Whole electrons as constraints: carbon suboxide (C₃O₂) as the C1–O1 bond stretches, (8e, 8o)

The model geometry is linear, with these bond lengths in Å: C1–O1, C3–O2 1.16; C1–C2, C2–C3 1.27. From there C1–O1 is set to r = 1.16, 2.3, 2.9 and 3.7 Å, the pieces moving rigidly. At each point H is the Coulomb Hamiltonian of 8 electrons in the 8 active orbitals of a ¹A₁ CASSCF/cc-pVDZ solution, with 13 inner orbitals (9 a₁, 2 b₁, 2 b₂) kept full. This finite model is defined by its integrals in double precision, and its lower bounds say nothing about the continuum.

The active orbitals are rotated to diagonalize their Löwdin population on one side of the bond, A (O1), assigned to A if that exceeds ½, and made natural within each side. At 3.7 Å, A has orbitals 1, 2 and 3 of these (C2v labels):
1 (b₂): O1 2pπ
2 (b₁): O1 2pπ
3 (a₁): O1 2pσ
4 (a₁): σ(C1–C2); C2 2p 32%, C1 2p 27%, C2 2s 20%
5 (a₁): σ on C1; C1 2s 58%, C1 2p 41%
6 (b₁): π*(C1–C2); C1 2p 69%, C2 2p 15%, non-valence 11%
7 (b₂): π*(C1–C2); C1 2p 69%, C2 2p 15%, non-valence 11%
8 (a₁): σ*(C1–C2); C2 2s 33%, C1 2p 28%, C1 2s 19%

E(r) is H's lowest singlet eigenvalue, in millihartree (mEh) from −263.428 hartree, and the stretching energy is E(3.7 Å) − E(1.16 Å). Do the density-matrix lower bounds share out fractions of an electron, and what does it buy to forbid that?

Energy bounds are rounded outwards (lower ones down, upper ones up). The gaps and percentages that follow come from the printed numbers.

⟨H⟩ is linear in the one- and two-electron density matrices (the moments), so its minimum under conditions that every state obeys is a lower bound, here certified in interval arithmetic. The minimizing moments are called the optimum. With annihilators a, occupations n = a†a and their total N, ⟨B†B⟩ ≥ 0 for any linear combination B of monomials aa (D), a†a† (Q) or a†a (G). For aaa (T1) or a†aa (T2), the three-electron terms cancel in ⟨B†B + BB†⟩ ≥ 0. The moments are spin-invariant, and obey the sum rules ⟨X(N − 8)⟩ = ⟨XS_z⟩ = 0 for X = 1 or a†a.

A count K, meaning a sum of occupations with integer coefficients, has integer eigenvalues, so ⟨(K − j)(K − j − 1)⟩ ≥ 0 for every whole j. This cut is linear in the moments. It says that if ⟨K⟩ has the fractional part f, then K's variance is at least f(1 − f), where G only asks for 0.

Full CI gives a numerically exact trial state Ψ, and a stretching energy of 344.359 mEh. Each lower bound below is followed by its gap to the trial energy, as a share of that. N_A counts the active electrons on A, and is listed by its mean and variance (rounded and uncertified). A ! marks a variance that no state could have.
r | E ≤ | N_A in Ψ | E ≥ by DQG | its N_A | E ≥ by DQG+T1+T2 | its N_A
1.16 Å | 0.276 | 3.825, 0.811 | −7.70 (2.3%) | 3.822, 0.791 | −0.258 (0.16%) | 3.824, 0.807
2.3 Å | 339.659 | 4.111, 0.149 | 321.64 (5.2%) | 4.128, 0.148 | 338.214 (0.42%) | 4.111, 0.149
2.9 Å | 344.125 | 4.007, 0.008 | 342.05 (0.60%) | 4.015, 0.010 ! | 344.088 (0.011%) | 4.007, 0.008
3.7 Å | 344.635 | 4.000, 0.000 | 343.445 (0.35%) | 4.005, 0.001 ! | 344.626 (0.0026%) | 4.000, 0.000
So at 3.7 Å, DQG shares the charge between the sides as no state or mixture of states could.

At 3.7 Å, Ψ has the leading weights |22022000⟩ 0.653, |02222000⟩ 0.157, |20222000⟩ 0.157, |22020200⟩ 0.0096 (digits are occupations), and the mean occupations 1.67, 1.67, 0.65, 1.99, 1.94, 0.03, 0.03, 0.01. The DQG optimum has 1.68, 1.68, 0.65, 1.99, 1.93, 0.03, 0.03, 0.01. Another singlet lies within 1 mEh of Ψ, so a difference in occupations need not be an error. A search over coefficients 0 and ±1 now adds, one at a time, cuts that are violated by over 0.001 (n with no arrow counts both spins). Each line describes the optimum under the cuts above it, only the first few are shown, and a sum marked ≈ was taken before rounding. From DQG, each line's cut is the best of up to six tried, except an opening one for N_A.

From DQG, where E ≥ 343.445:
K = N_A = n₁ + n₂ + n₃ has the mean 4.0052 and the variance 0.0007, below 0.0052×0.9948 = 0.0052 (in Ψ, 4.0004 and 0.0004). Imposing ⟨(K − 4)(K − 5)⟩ ≥ 0 gives E ≥ 343.659, with 18% of the gap closed.
K = n₄ + n₆↑ + n₇↓ + n₈ has the mean 2.0307 and the variance 0.0275, below 0.0307×0.9693 = 0.0298 (in Ψ, 2.0292 and 0.0287). Imposing ⟨(K − 2)(K − 3)⟩ ≥ 0 gives E ≥ 343.704, with 22% of the gap closed so far.
K = n₄ + n₅ + n₆ + n₇ + n₈ − n₁↑ − n₂↓ − n₃ has the mean 1.6737 and the variance 0.2159, below 0.6737×0.3263 = 0.2198 (in Ψ, 1.6740 and 0.2206). Imposing ⟨(K − 1)(K − 2)⟩ ≥ 0 gives E ≥ 343.707, with 22% of the gap closed so far.
K = n₁↑ + n₂↑ + n₃↑ − n₅↓ has the mean 1.0312 and the variance 0.0288, below 0.0312×0.9688 = 0.0302 (in Ψ, 1.0293 and 0.0284). Imposing ⟨(K − 1)(K − 2)⟩ ≥ 0 gives E ≥ 343.822, with 32% of the gap closed so far.

At 2.3 Å, the orbitals are 1 [O1 2pπ, b₁], 2 [O1 2pπ, b₂], 3 [O1 2pσ, a₁], 4 [σ(C1–C2), a₁], 5 [σ on C1, a₁], 6 [π*(C1–C2), b₁], 7 [π*(C1–C2), b₂] and 8 [σ*(C1–C2), a₁], with the first 3 on A. Ψ has the leading weights |22022000⟩ 0.589, |22121000⟩ 0.125, |21121010⟩ 0.069, |12121100⟩ 0.069, and the mean occupations 1.81, 1.81, 0.48, 1.99, 1.68, 0.10, 0.10, 0.01. The DQG optimum has 1.78, 1.78, 0.57, 1.99, 1.57, 0.15, 0.15, 0.01.

From DQG, where E ≥ 321.64:
K = n₄ + n₆↑ + n₇↓ + n₈ has the mean 2.1481 and the variance 0.1190, below 0.1481×0.8519 = 0.1262 (in Ψ, 2.1026 and 0.0948). Imposing ⟨(K − 2)(K − 3)⟩ ≥ 0 gives E ≥ 321.89, with 1.4% of the gap closed.
K = n₄↑ + n₆↓ + n₈↑ has the mean 1.0746 and the variance 0.0667, below 0.0746×0.9254 = 0.0690 (in Ψ, 1.0513 and 0.0501). Imposing ⟨(K − 1)(K − 2)⟩ ≥ 0 gives E ≥ 321.95, with 1.7% of the gap closed so far.
K = n₄↑ + n₇↓ + n₈↑ has the mean 1.0737 and the variance 0.0645, below 0.0737×0.9263 = 0.0683 (in Ψ, 1.0513 and 0.0501). Imposing ⟨(K − 1)(K − 2)⟩ ≥ 0 gives E ≥ 322.19, with 3.1% of the gap closed so far.

The lower bounds after a few rounds of such cuts, with the share of each gap that the cut for N_A alone closes, and that all of them close (– if the search found none violated by over 0.001 at the start, or there was no gap):
r | DQG and cuts | N_A alone | all cuts | DQG+T1+T2 and cuts | N_A alone | all cuts
1.16 Å | −7.67 (2.3%) | – | 0.4% | −0.258 (0.16%) | – | –
2.3 Å | 322.19 (5.1%) | – | 3.1% | 338.214 (0.42%) | – | –
2.9 Å | 342.236 (0.55%) | 7.5% (E ≥ 342.205) | 9.0% | 344.088 (0.011%) | – | –
3.7 Å | 343.822 (0.24%) | 18% (E ≥ 343.659) | 32% | 344.626 (0.0026%) | – | –

At 3.7 Å, DQG with cuts (13 s, the whole search included) is still looser than DQG+T1+T2 without (3.4 s). In this orbital space the stretching energy is at least 343.445 − 0.276 = 343.169 mEh by DQG, and at least 344.626 − 0.276 = 344.35 by DQG+T1+T2.